Relaxation rate of a facilitated spin chain with additive rates

In equilibrium the sites of an infinite chain independently hold 0 or 1, with probabilities 1/3 and 2/3. Site i is redrawn at a rate equal to the number of the sets {i − 1, i + 2}, {i − 1, i + 3} and {i + 1, i + 3} that hold only 1's. Bound the generator's gap Δ.

All bounds are rounded outwards (lower ones down, upper ones up). The percentage width comes from the printed bounds, as does the percentage after “at least”, which is rounded down.

Minus the generator is H = Σhᵢ, where hᵢ = g(1 − average over site i), and the rate g depends on the context, which is written with a dot for that site. A site with 111 on its right is always mobile, so that string can spread to free any site, and only constants are invariant.

On 2 free sites (in parentheses) between fixed ones, the slowest blocks of H are
0(00,01,10,11)111: [[2,−2,0,0], [−1,3,0,−2], [0,0,6,−6], [0,−1,−3,4]]/3, characteristic polynomial x(9x³ − 45x² + 58x − 18), eigenvalues 0, 0.458, 1.38, 3.16
0(01,10,11)010 (and 1 more with this spectrum): [[2,0,−2], [0,2,−2], [−1,−1,2]]/3, eigenvalues 0, 2/3, 4/3
0(01,10,11)011: [[2,0,−2], [0,4,−4], [−1,−2,3]]/3, characteristic polynomial x(9x² − 27x + 16), eigenvalues 0, (9 − √17)/6, (9 + √17)/6
1(00,01,10,11)010: [[2,0,−2,0], [0,4,0,−4], [−1,0,3,−2], [0,−2,−1,3]]/3, characteristic polynomial x(3x − 4)(3x² − 8x + 3), eigenvalues 0, (4 − √7)/3, 4/3, (4 + √7)/3
1(00,01,10,11)011: [[2,0,−2,0], [0,4,0,−4], [−1,0,5,−4], [0,−2,−2,4]]/3, characteristic polynomial x(9x³ − 45x² + 64x − 24), eigenvalues 0, 0.593, 1.61, 2.80
1(00,01,10,11)110: [[4,0,−4,0], [0,6,0,−6], [−2,0,4,−2], [0,−3,−1,4]]/3, characteristic polynomial x(9x³ − 54x² + 92x − 36), eigenvalues 0, 0.556, 2.26, 3.18

On 3 free sites, the slowest blocks of H are
0(000,001,010,011,100,101,110,111)111: [[2,−2,0,0,0,0,0,0], [−1,3,0,−2,0,0,0,0], [0,0,8,−6,0,0,−2,0], [0,−1,−3,6,0,0,0,−2], [0,0,0,0,6,−2,−4,0], [0,0,0,0,−1,7,0,−6], [0,0,−1,0,−2,0,9,−6], [0,0,0,−1,0,−3,−3,7]]/3, characteristic polynomial x(81x⁷ − 1296x⁶ + 8244x⁵ − 26784x⁴ + 47413x³ − 44876x² + 20314x − 3144), eigenvalues 0, 0.302, 0.897, 1.48, 1.91, …
1(001,010,011,100,101,110,111)010: [[4,0,−2,0,−2,0,0], [0,2,−2,0,0,0,0], [−1,−1,4,0,0,0,−2], [0,0,0,2,0,−2,0], [−1,0,0,0,5,0,−4], [0,0,0,−1,0,3,−2], [0,0,−1,0,−2,−1,4]]/3, characteristic polynomial x(729x⁶ − 5832x⁵ + 18063x⁴ − 27594x³ + 21690x² − 8184x + 1144), eigenvalues 0, 0.340, 0.585, 1.14, 1.48, …

Upper bounds. A test function Σₓe^(ikx)uₓ gives Δ ≤ f/S, its Dirichlet form over its variance, per site. Below, [w] is 1 where the string w occurs and 0 elsewhere. For u = [000000] at k = 0, f sums probability × rate × |change|² over one direction of each move that contributes: 00000(1→0)101 8/19683 × 1/3 × 1; 00000(1→0)111 16/19683 × 1/3 × 1. S is the Fourier sum of the covariances at all distances, and both come from unrounded values. The best few distinct bounds from each length of string, with k the best multiple of π/2 or π/3 for each u:
u | mean | covariance at distance 0, 1, … | k | S | f | Δ ≤
[0] | 1/3 | 2/9 | 0 | 2/9 | 8/27 | 4/3
[00] | 1/9 | 8/81, 2/81 | 0 | 4/27 | 8/81 | 2/3
[01] | 2/9 | 14/81, −4/81 | π | 22/81 | 80/243 | 40/33
[000] | 1/27 | 26/729, 8/729, 2/729 | 0 | 46/729 | 16/729 | 8/23
[001] | 2/27 | 50/729, −4/729, −4/729 | π/2 | 58/729 | 8/81 | 36/29
[0000] | 1/81 | 80/6561, 26/6561, 8/6561, 2/6561 | 0 | 152/6561 | 8/2187 | 3/19
[00000] | 1/243 | 242/59049, 80/59049, 26/59049, 8/59049, … | 0 | 158/19683 | 8/6561 | 12/79
[000000] | 1/729 | 0.00137, 0.000455, 80/531441, 26/531441, … | 0 | 1444/531441 | 8/19683 | 54/361
Optimizing u on 2, 3, 7, 9 sites (2, 4, 64, 256 parameters, 0.5 s) gives Δ ≤ 2/3, 0.328, 0.0948, 0.0826 at k = 0.

Lower bounds. Let εₘ be the least nonzero level of m consecutive terms with the worst fixed boundary. Terms more than 3 apart commute, so their products are ≥ 0, and ‖h‖ ≤ 3. Squaring the block and adding its translates, as Knabe did, then gives Δ ≥ (mεₘ − 3² × 3)/(m − 3), which no length below makes positive. More flexibly, a semidefinite program makes Σᵢⱼhᵢhⱼ/(m − |i − j|) − γΣhᵢ/m + Y⊗1 − 1⊗Y ≥ 0 on the block, where Y acts on the excited states of m − 1 terms, within each class of strings that they connect. Over all translates Y cancels and only distant products are missing, so H² ≥ γH and Δ ≥ γ.
m | largest matrix | εₘ ≥ | that boundary | unknowns in Y | γ | seconds
4 | 16 | 0.2122 | 0…111 | 238 | fails (≈ −0.24) | 0.1
5 | 32 | 0.1585 | 0…110 | 1112 | fails (≈ −0.047) | 0.9
6 | 64 | 0.1282 | 0…110 | 4798 | 0.0150 | 26
7 | 128 | 0.1104 | 0…110 | – | not run | 0.2
8 | 256 | 0.0988 | 0…110 | – | not run | 0.6

What mattered at m = 6. Each version of that inequality is limited by a worst block state (uncertified), whose products at distance 0, 1, … add up to about the best γ, in units of its energy. With Y = 0 it has 17, 34, 24, 9, 10, 6% of its energy on successive terms, whereas Y forces equal shares.
version | % of its energy in the leading contexts | products by distance | γ
Y = 0 | 0·111: 65, 0·101: 16, 1·111: 14, 1·011: 3, the rest: 2 | 1.320, −0.719, 0.172, −1.297, 0.057, 0.002 | none
no products beyond distance 3 | 0·111: 50, 0·101: 12, 1·110: 10, 1·001: 9, the rest: 19 | 1.199, −0.653, 0.044, −0.677 | none
full | 0·111: 63, 0·101: 14, 1·001: 8, 1·111: 6, the rest: 9 | 1.1706, −0.6397, 0.0968, −0.6563, 0.0357, 0.0079 | 0.0150

So 0.0150 ≤ Δ ≤ 0.0826, a width of 82% of the upper bound. The level ε₈ exceeds Δ by at least 19%.